Weighted clusters for the spin-1/2 J–Q model on a 1/3-depleted simple cubic lattice, J = (1, 0.3, 1), Q = 5

Spins 1/2 sit on an infinite simple cubic lattice with 1/3 of its sites removed. Its 3D cell has four sites (A, B1, B2, C), and B2(1,0,0) is B2 shifted by (1,0,0) cells. Each cell's eight bonds form three symmetry classes:
class 1, J₁ = 1: B1–B2, B1–B2(1,0,0) (making chains)
class 2, J₂ = 0.3: A–B1(0,0,−1), A–B1(−1,0,−1), A–B2, A–B2(−1,0,0) (making one-dimensional strands)
class 3, J₃ = 1: A–C, A–C(0,1,0) (making chains)
H = Σ J Sᵢ·Sⱼ − Q Σ R counts each bond once, with Q = 5 and ħ = 1. Each cell has a term R on the ring A–B1(0,0,−1)–A(1,0,0)–B2. On a ring 1–2–3–4, R = Π₁₂Π₃₄ + Π₁₄Π₂₃, with the singlet projector Πᵢⱼ = 1/4 − Sᵢ·Sⱼ. Bound the ground-state energy per site, e.

Bounds are rounded outwards (lower ones down, upper ones up). Unless stated otherwise, gaps and percentages come from the printed numbers.

Let c₁, c₂, c₃ be the means of ⟨S·S⟩ over each class and r that of ⟨R⟩ over the rings. Then e = 0.5 c₁ + 0.3 c₂ + 0.5 c₃ − 1.25 r. One bond has S·S = −3/4, 1/4 at total spin 0, 1, with levels −0.75, 0.25 in classes 1 and 3; −0.225, 0.075 in class 2. R lies between 0 and 3/2. Term by term, e ≥ −0.75 − 0.225 − (1/4) × 7.5 = −2.8500.

Any state bounds e from above. These repeat a unit along the given cell vectors, perhaps with commuting or disjoint gates on top, so that interval arithmetic can evaluate them on the infinite lattice.
optimized unit | repeated by | e ≤
eight unentangled spins | (1,0,0) (1,0,−2) (0,1,0) | −0.95 + 10⁻⁶
one 16-site cluster | (1,1,0) (1,0,−2) (1,−1,0) | −1.2990
one 16-site cluster joined by two 4-site and two 2-site gates | (2,0,0) (1,0,−2) (0,1,0) | −1.4066

For Anderson's cluster bound, spread one cell's total couplings, 2 for c₁, 1.2 for c₂, 2 for c₃ and −5 for r, over the matching terms in a cluster, to make an operator W. Averaged over its symmetry copies, ⟨W⟩ = 4e in the ground state, so e ≥ λ/4 for its lowest eigenvalue λ. The weights can be tuned, and other terms added with weights that cancel over equivalent places, since neither changes that average. These are five of 37 clusters tried with tuned weights, each the best trade-off of bound and simplicity in its size range, except IV, picked as a weaker contrast:
I, A with its six neighbours and two further sites: A, B1(−1,0,−1), B1(0,0,−1), C, C(0,1,0), B2(−1,0,0), B2, A(−1,0,0), B1(−1,0,0)
II, A with its six neighbours and four further sites: A, B1(−1,0,−1), B1(0,0,−1), C, C(0,1,0), B2(−1,0,0), B2, A(−1,0,0), A(1,0,0), B1(−1,0,0), B1(−2,0,0)
III, a square with eight of its ten neighbours and one further site: A, B2, B1(−1,0,0), B2(−1,0,0), B1(0,0,−1), B1(−1,0,−1), B2(0,0,−1), A(1,0,0), A(−1,0,0), C, C(0,1,0), B1, B1(−2,0,0)
IV, A with its six neighbours and six further sites: A, C, C(0,1,0), B2, B1(0,0,−1), B2(−1,0,0), B1(−1,0,−1), A(1,0,0), A(−1,0,0), B1(−1,0,0), B2(0,0,−1), A(0,1,0), A(0,−1,0)
V, A with its six neighbours and eight further sites: A, C, C(0,1,0), B2, B1(0,0,−1), B2(−1,0,0), B1(−1,0,−1), A(1,0,0), A(−1,0,0), B1(−1,0,0), B2(0,0,−1), B1, B1(−2,0,0), B2(1,0,−1), B2(−1,0,−1)

The table has certified lower bounds on e, with the number of free weights in brackets. The gap is from a row's best bound to the best trial state's energy, relative to 1.2504, that state's depth below the infinite-temperature energy −0.15625.
cluster | sites | bonds by class | equal weights | tuned weights | added pair terms | added four-site terms | gap | seconds
I | 9 | 2+6+2 | −2.1895 | −1.6042 (6) | −1.5776 (14) | −1.5733 (120) | 13% | 1
II | 11 | 3+8+2 | −1.7369 | −1.5100 (10) | −1.4979 (27) | not run | 7.3% | 1
III | 13 | 6+8+2 | −1.7051 | −1.4999 (5) | −1.4899 (16) | not run | 6.7% | 2
IV | 13 | 4+8+4 | −1.8537 | −1.5295 (2) | none free | none free | 9.8% | 0.9
V | 15 | 8+8+2 | −1.6920 | −1.4872 (2) | −1.4771 (7) | not run | 5.6% | 7
On V, tuned weights close 72% of the gap from −1.6920 and added pair terms 3.5%. The 11 sites of II beat the 13 of IV by 0.0316.

Number the sites of V from 1 to 15. Each row's terms share its weight evenly.
for | terms | equal weight | mean in a ground state of that W | tuned weight
c₁ | 4–10, 5–11, 6–10, 7–11 | 1 | −0.230 | 0.9
c₁ | 4–12, 5–14, 6–13, 7–15 | 1 | −0.192 | 1.1
c₂ | 1–4, 1–5, 1–6, 1–7 | 0.6 | −0.327 | 7
c₂ | 4–8, 5–8, 6–9, 7–9 | 0.6 | −0.495 | −5.8
c₃ | 1–2, 1–3 | 2 | −0.195 | 2
r | 1–5–8–4, 9–7–1–6 | −5 | 1.093 | −5
Equal weights let c₂ be −0.495 on 4–8 but −0.327 on the equivalent 1–4. Tuning gives these two terms the weights −1.5 and 1.8, and both means become −0.345 in a mixture of the tuned W's lowest states. For total Sᶻ = 1/2, 3/2, 5/2, 7/2, 9/2, W's lowest levels are −5.9486, −5.9486, −5.8660, −5.7288, −5.4432, and no other sector goes below the least of them. With these rounded weights, interval Cholesky factorization proves W ≥ −5.9487, so e ≥ −1.4872.

That optimum still tells apart operators that the lattice makes equivalent. Added terms equalize the sets (a), (b) and (c) in turn, each the best of up to four tried, using three of the five further free weights.
set | added terms | mean just before its turn | weight
(a) | S·S on 4–6, 5–7 | 0.188 | −0.4
(a) | S·S on 10–12, 10–13, 11–14, 11–15 | 0.243 | 0.4
(b) | S·S on 1–10, 1–11 | 0.178 | −0.3
(b) | S·S on 8–12, 8–14, 9–13, 9–15 | 0.212 | 0.3
(c) | S·S on 1–12, 1–13, 1–14, 1–15 | 0.150 | −0.2
(c) | S·S on 8–10, 8–11, 9–10, 9–11 | 0.202 | 0.2
The six earlier weights are now 0.8, 1.2, 6.7, −5.5, 2, −5. With this rounding, W ≥ −5.9133, so e ≥ −1.4784, a gain of 0.0088. With unrounded weights, the three steps bring 62%, 17% and 21% of the gain. The table's −1.4771 comes from a separate certificate, with all seven free weights tuned to seven decimals.

The best lower bound is the table's entry for V with added pair terms, whose certificate isn't printed. So −1.4771 ≤ e ≤ −1.4066, which is 0.4566 to 0.5271 below the unentangled state's −0.95. Diagonalizing 16 sites with periods (1,1,0) (1,0,−2) (1,−1,0) gives an uncertified −1.5115, which the lower bound rules out for the infinite lattice.
uncertified mean | optimum of cluster V | best trial state | difference × coefficient in e
c₁ | −0.2921 | −0.1988 | 0.0467
c₂ | −0.3439 | −0.3477 | −0.0011
c₃ | −0.1827 | −0.1699 | 0.0064
r | 0.9092 | 0.8944 | 0.0185
The last column adds up to 0.0705, which is cluster V's gap.

Retuning cluster III, without added terms, at other values of Q gives these bounds, beside its uncertified means:
Q | e ≥ | c₁ | c₂ | c₃ | r
2 | −0.8372 | −0.38 | −0.33 | −0.28 | 0.82
3 | −1.0508 | −0.36 | −0.34 | −0.22 | 0.88
4 | −1.2732 | −0.34 | −0.34 | −0.19 | 0.90
6 | −1.7289 | −0.33 | −0.35 | −0.16 | 0.92
7 | −1.9595 | −0.32 | −0.35 | −0.15 | 0.92
9 | −2.4233 | −0.32 | −0.34 | −0.14 | 0.93
Used as a trial state at another Q, the original ground state has energy e + (−0.25 r)(Q − 5), which can't be below that row's bound. Since e ≤ −1.4066, Q = 9 gives r ≤ (−2.4233 + 1.4066)/(−1) ≤ 1.017 and Q = 2 gives r ≥ (−0.8372 + 1.4066)/0.75 ≥ 0.759.